Bosons with frustrated hopping on the lattice of corner-sharing octahedra at fixed chemical potential: moment bootstrap

Each site of the infinite lattice of corner-sharing octahedra (the anion sites of a cubic perovskite) holds any number of bosons, n = b†b. A site has 8 neighbours.
H = Σ_⟨ij⟩ (b_i†b_j + h.c.) + 15 Σ n_i(n_i − 1) − 15 Σ n_i.
Bound e, the lowest energy per site over all particle numbers.

Bounds and proved ranges are rounded outwards (lower ends down, upper ends up). Gaps come from the rounded bounds.

For a first lower bound, dropping (b_i + b_j)†(b_i + b_j) ≥ 0 from every bond leaves 15n(n − 1) − 23n on each site. For n = 0, 1, 2, … this convex function starts 0, −23, −16, 21, so e ≥ −23.

Trial states give the upper bounds −15 from mean-field theory, which has n = 1; −15.148 from a product of clusters of 4 sites.

The bootstrap works with the moments of a large periodic lattice's ground state, which stays a ground state when averaged over the space group, complex conjugation and the global phase. Let 1 be a neighbour of site 0, and average over the choices. Then
e = −15⟨n⟩ + 15⟨b†²b²⟩ + 8⟨b₀†b₁⟩.
Minimizing this under constraints that the ground state obeys gives a lower bound. For any operators O, the matrix ⟨O†O′⟩ is positive (positivity), and ⟨[H, O]⟩ = 0 (stationarity). As no O can lower the energy, the matrix G(O, O′) = ½⟨O†[H, O′] + O′†[H, O]⟩ is positive too (stability). For example,
G(b, b) = 15⟨n⟩ − 30⟨b†²b²⟩ − 8⟨b₀†b₁⟩
G(b†, b†) = −15 + 45⟨n⟩ + 30⟨b†²b²⟩ + 8⟨b₀†b₁⟩
G(n, n) = −8⟨b₀†b₁⟩
G(b², b²) = −60⟨b†³b³⟩ − 16⟨b₀†²b₀b₁⟩
G(b†b², b†b²) = −15⟨b†²b²⟩ − 75⟨b†³b³⟩ − 30⟨b†⁴b⁴⟩ − 16⟨b₀†²b₀b₁⟩ − 8⟨b₀†³b₀²b₁⟩
G(b†², b†²) = 360⟨n⟩ + 360⟨b†²b²⟩ + 60⟨b†³b³⟩ + 32⟨b₀†b₁⟩ + 16⟨b₀†²b₀b₁⟩
G(b, b†b²) = −15⟨b†²b²⟩ − 30⟨b†³b³⟩ − 8⟨b₀†²b₀b₁⟩

The first rung is positivity for the operators 1, b₀², b₀³, and b, b† and n on site 0 and its 8 neighbours. Later rungs add stationarity and stability, which grow with the moments in use, and these groups of operators with their adjoints (not counting any that the first rung has):
hops (16 operators): b_i†b_j, n_j on bonds at site 0
cubics (82 operators): b_i, n_i b_i, n_i b_j, b_i†b_j² on the hops' bonds
pairs (33 operators): b_i², b_i b_j there
quartics (49 operators): b_i†²b_i², b_i†²b_i b_j, n_i n_j there
integers: ⟨O†(n₀ − m)(n₀ − m − 1)O′⟩ is positive, for m = 0…3 and O of degree 2 or less
Each dual certificate is checked in interval arithmetic. Its residual is controlled by a priori bounds ⟨b†ᵏbᵏ⟩ ≤ 1.8, 1.4, 0.55, 0.36, … for k = 1, 2, …, which follow from G(bᵏ, bᵏ) ≥ 0.

Each row keeps the earlier constraints. Where there was a choice, the first column shows the gap that each candidate would leave, and the best was taken. Gaps to −15.148 are relative to the size of the best trial state's hopping energy, which is 0.281.
gap if added | added | moments | largest matrix | e ≥ | gap | seconds (other candidates excluded)
– | first rung | 13 | 10 | −19.267 | 1466% | 0.03
– | stationarity and stability | 23 | 10 | −19.267 | 1466% | 0.03
hops 478%, cubics 503%, pairs 1466%, quartics 1310%, integers 1371% | hops | 129 | 26 | −16.490 | 478% | 0.1
cubics 300%, pairs 403%, quartics 203%, integers 478%* | quartics | 346 | 75 | −15.719 | 203% | 0.7
cubics 184%, pairs 203%, integers 198% | cubics | 990 | 75 | −15.665 | 184% | 8
pairs 184%, integers 182% | integers | 990 | 75 | −15.659 | 182% | 9
– | pairs | 990 | 75 | −15.657 | 181% | 12
The last rung has 51 stationarity equations. Its gap is 439% without stability, 300%* without quartics, 202% without hops, 196% without cubics, 184% without integers, 183% without stationarity and 182% without pairs. An asterisk means that the solver stalled short of the optimum, and the entry is the best that was certified with those constraints or some of them.

Some optimal moments of the first and last rungs follow. They are uncertified, and quantities at an optimum use their unrounded values. Extremizing a moment on the last rung, with the energy held below the best trial state's, proves a range for it. A dash marks a first-rung moment that isn't in e, or a range that wasn't calculated.
moment | first rung | last rung | proved range
⟨n⟩ | 1.133 | 0.998 | 0.950 to 1.031
⟨b†²b²⟩ | 0.151 | 0.050 | 0.014 to 0.092
⟨b₀†b₁⟩ | −0.57 | −0.18 | −0.21 to −0.06
⟨n₀n₁⟩ | – | 0.989 | –
⟨b†³b³⟩ | – | 0.0003 | –
At the last optimum, G(b, b†b²)² ≤ G(b, b) G(b†b², b†b²) reads 0.0200² ≤ 14.9 × 0.704. The bounds leave open whether the density is exactly 1. In all, −15.657 ≤ e ≤ −15.148. Fitted to the last rung's moments, the operator A ≈ b₀ + 5.8n₀b₀ + 0.28 Σ_j b_j + 0.048n₀ Σ_j b_j + 1.17 Σ_j n_j b_j has ⟨A†A⟩ = 0.00053 before rounding, against 1.0 for its first term alone, so its square is a nearly tight constraint.

With stationarity, stability, hops, quartics and cubics added, at other chemical potentials:
coefficient of Σ n | e ≥ | trial state's e | ⟨n⟩
0 | −1.75 | −1.16 | 0.33 to 0.87
−15/2 | −8.30 | −7.64 | 0.82 to 1.03
−45/2 | −23.40 | −22.72 | 0.96 to 1.49
−30 | −34.32 | −32.66 | 1.25 to 1.94